Moment hierarchy for the spin-1 Heisenberg model on the breathing pyrochlore lattice, J = (1, −0.4)

Spins 1 sit on the infinite breathing pyrochlore lattice. Its 3D cell has four sites (A1 to A4), and A2(0,0,1) is A2 shifted by (0,0,1) cells. Each cell's twelve bonds form two symmetry classes:
class 1, J₁ = 1: A1–A2, A1–A3, A1–A4, A2–A3, A2–A4, A3–A4 (making tetrahedra)
class 2, J₂ = −0.4: A1–A2(0,0,1), A1–A3(0,−1,0), A1–A4(−1,0,0), A2–A3(0,−1,−1), A2–A4(−1,0,−1), A3–A4(−1,1,0) (making tetrahedra)
H = Σ J Sᵢ·Sⱼ counts each bond once, with ħ = 1. Bound the ground-state energy per site, e.

Bounds and proved ranges are rounded outwards (lower ends down, upper ends up), and a tiny safety margin can shift even round values. Gaps and percentages come from the printed numbers.

Let c₁, c₂ be the means of ⟨S·S⟩ over each class. Then e = 1.5 c₁ − 0.6 c₂. Adding angular momenta shows −c₂ ≥ −1 on a bond and 6c₁ ≥ −4 on a tetrahedron (A1, A2, A3, A4). Multiplying by 0.6 and 0.25 and summing gives e ≥ −1.6000.

Any state bounds e from above. These repeat a unit along the given cell vectors, perhaps with commuting or disjoint gates on top, so that interval arithmetic can evaluate them on the infinite lattice.
optimized unit | repeated by | e ≤
eight unentangled spins | (1,0,0) (1,−1,1) (0,1,1) | −1.1 + 10⁻⁶
eight spins with 24 commuting gates exp(−iθSᶻSᶻ), one a bond, in local axes | (1,0,0) (1,−1,1) (0,1,1) | −1.2747
two 8-site clusters | (1,1,1) (1,0,2) (1,−1,−1) | −1.2995
one 8-site cluster joined by two 3-site gates | (1,0,0) (1,−1,1) (0,1,1) | −1.2995

The matrix ⟨P†Q⟩ over any list of operators is positive semidefinite in every state. A ground state averaged over symmetries keeps its energy, so entries can be equated under translations and 24 point operations, and many vanish or coincide by spin symmetries and time reversal. Optimizing over the remaining entries, or moments, is a semidefinite program, whose dual certificate is verified in interval arithmetic. The list is centred on A1, with 1 included, and reach is the sum of an operator's sites' distances from the centre, in bonds. For example, with A1, A2, A2(0,0,1) as sites 0 to 2, the matrix's real part, summed over components, includes
P \ Q | S₀ | S₁ | S₂ | iS₀×S₁ | iS₀×S₂
S₀ | 2 | c₁ | c₂ | −c₁ | −c₂
S₁ | c₁ | 2 | ⟨S₁·S₂⟩ | c₁ | 0
S₂ | c₂ | ⟨S₁·S₂⟩ | 2 | 0 | c₂
iS₀×S₁ | −c₁ | c₁ | 0 | 4 − c₁ − ⟨(S₀·S₁)²⟩ | 2⟨S₁·S₂⟩ − Re⟨(S₀·S₁)(S₀·S₂)⟩
iS₀×S₂ | −c₂ | 0 | c₂ | 2⟨S₁·S₂⟩ − Re⟨(S₀·S₁)(S₀·S₂)⟩ | 4 − c₂ − ⟨(S₀·S₂)²⟩

rung | operators added (how many) | moments | e ≥ | relative gap to −1.2995 | uncertified c₁, c₂ | seconds
1 | Sᵢ to reach 1 (7) | 4 | −2.2001 | 69% | −0.67, 2.00 | <0.1
2 | Sᵢ to reach 3 (73) | 53 | −2.2001 | 69% | −0.67, 2.00 | <0.1
3 | Sᵢ·Sⱼ on bonds to reach 4 (48) | 133 | −2.2001 | 69% | −0.67, 2.00 | <0.1
4 | Sᵢ×Sⱼ on bonds to reach 5 (102) | 495 | −1.3702 | 5.4% | −0.57, 0.85 | 0.9
5 | rank-2 SᵢSⱼ on bonds to reach 4 (48) | 495 | −1.3701 | 5.4% | −0.57, 0.85 | 0.9
6 | products of spins two steps apart to reach 2 (81) | 1102 | −1.3538 | 4.2% | −0.56, 0.85 | 2
7 | three-spin products to reach 2 (60) | 1360 | −1.3505 | 3.9% | −0.56, 0.85 | 3
8 | Sᵢ·Sⱼ on bonds to reach 5 (102); rank-2 SᵢSⱼ on bonds to reach 5 (102); products of spins two steps apart to reach 3 (189); three-spin products to reach 5 (356) | 6898 | −1.3457 | 3.6% | −0.56, 0.85 | 120
Rank 2 is the symmetric traceless part of the tensor product, and pairs two steps apart get all three products. Three-spin products live on connected triples, as Sᵢ(Sⱼ·Sₖ) and Sᵢ·(Sⱼ×Sₖ). The levels of a bond require −c₂ ≥ −1, but rungs 1, 2 and 3 have −2.00, −2.00 and −2.00. Rung 4 has −0.85.

Starting from rung 7's −1.3505, each group of operators is either dropped or extended by one shell, and the extensions' gains were used to choose rung 8:
operators | e ≥ if dropped | next reach (how many) | moments | e ≥ if extended
Sᵢ | −1.3950 | 4 (151) | 1895 | −1.3502
Sᵢ·Sⱼ on bonds | −1.3622 | 5 (102) | 1603 | −1.3505
Sᵢ×Sⱼ on bonds | −1.4042 | 6 (168) | 1816 | −1.3505
rank-2 SᵢSⱼ on bonds | −1.3505 | 5 (102) | 1603 | −1.3505
products of spins two steps apart | −1.3620 | 3 (189) | 2108 | −1.3500
three-spin products | −1.3538 | 3 (140) | 1949 | −1.3469
Dropping Sᵢ×Sⱼ on bonds costs most, 0.0537 or 105% of that rung's gap. Of the extensions that were run, that of three-spin products gains most, 0.0036 or 7.1% of that rung's gap.

Rung 8 raises the −1.6000 worked out above to −1.3457, with a separate certificate that isn't printed. So −1.3457 ≤ e ≤ −1.2995, which is 0.1995 to 0.2457 below the unentangled state's −1.1. Minimizing and maximizing a mean under rung 7 and e ≤ −1.2995 bounds it too.
symmetry-averaged mean | rung 8, uncertified | best trial state | proved range
c₁ | −0.557 | −0.536 | −0.618 to −0.477 (valid, but the solve stopped short)
c₂ | 0.851 | 0.827 | 0.622 to 0.972 (valid, but the solve stopped short)
S·S on A1–A2(−1,0,0) (2 steps) | −0.314 | not run | −0.399 to −0.134
S·S on A1–A1(1,0,0) (2 steps) | −0.314 | not run | −0.505 to −0.097
S·S on A1–A1(1,−1,0) (3 steps) | −0.307 | not run | −0.493 to 0.190
S·S on A1–A2(1,−1,0) (3 steps) | 0.409 | not run | ≥ −0.315
S·S on A1–A1(1,1,1) (4 steps) | 0.413 | not run | not run

At other values of J₂, rung 7 and a state with commuting gates, its repeating unit and angles chosen afresh for each row, give these bounds, beside the rung's uncertified means:
J₂ | e ≥ | e ≤ | relative gap | c₁ | c₂ | S·S on A1–A2(−1,0,0)
−1 | −2.1773 | −2.1088 | 3.2% | −0.50 | 0.95 | −0.36
−0.8 | −1.8931 | −1.8247 | 3.7% | −0.51 | 0.94 | −0.35
−0.6 | −1.6155 | −1.5458 | 4.5% | −0.53 | 0.91 | −0.34
−0.2 | −1.1148 | −1.0164 | 9.7% | −0.61 | 0.69 | −0.25
0 | −1.0001 | −0.8100 | 23% | −0.67 | −0.0002 | 0.0001
0.4 | −1.1603 | −0.9740 | 19% | −0.60 | −0.42 | 0.12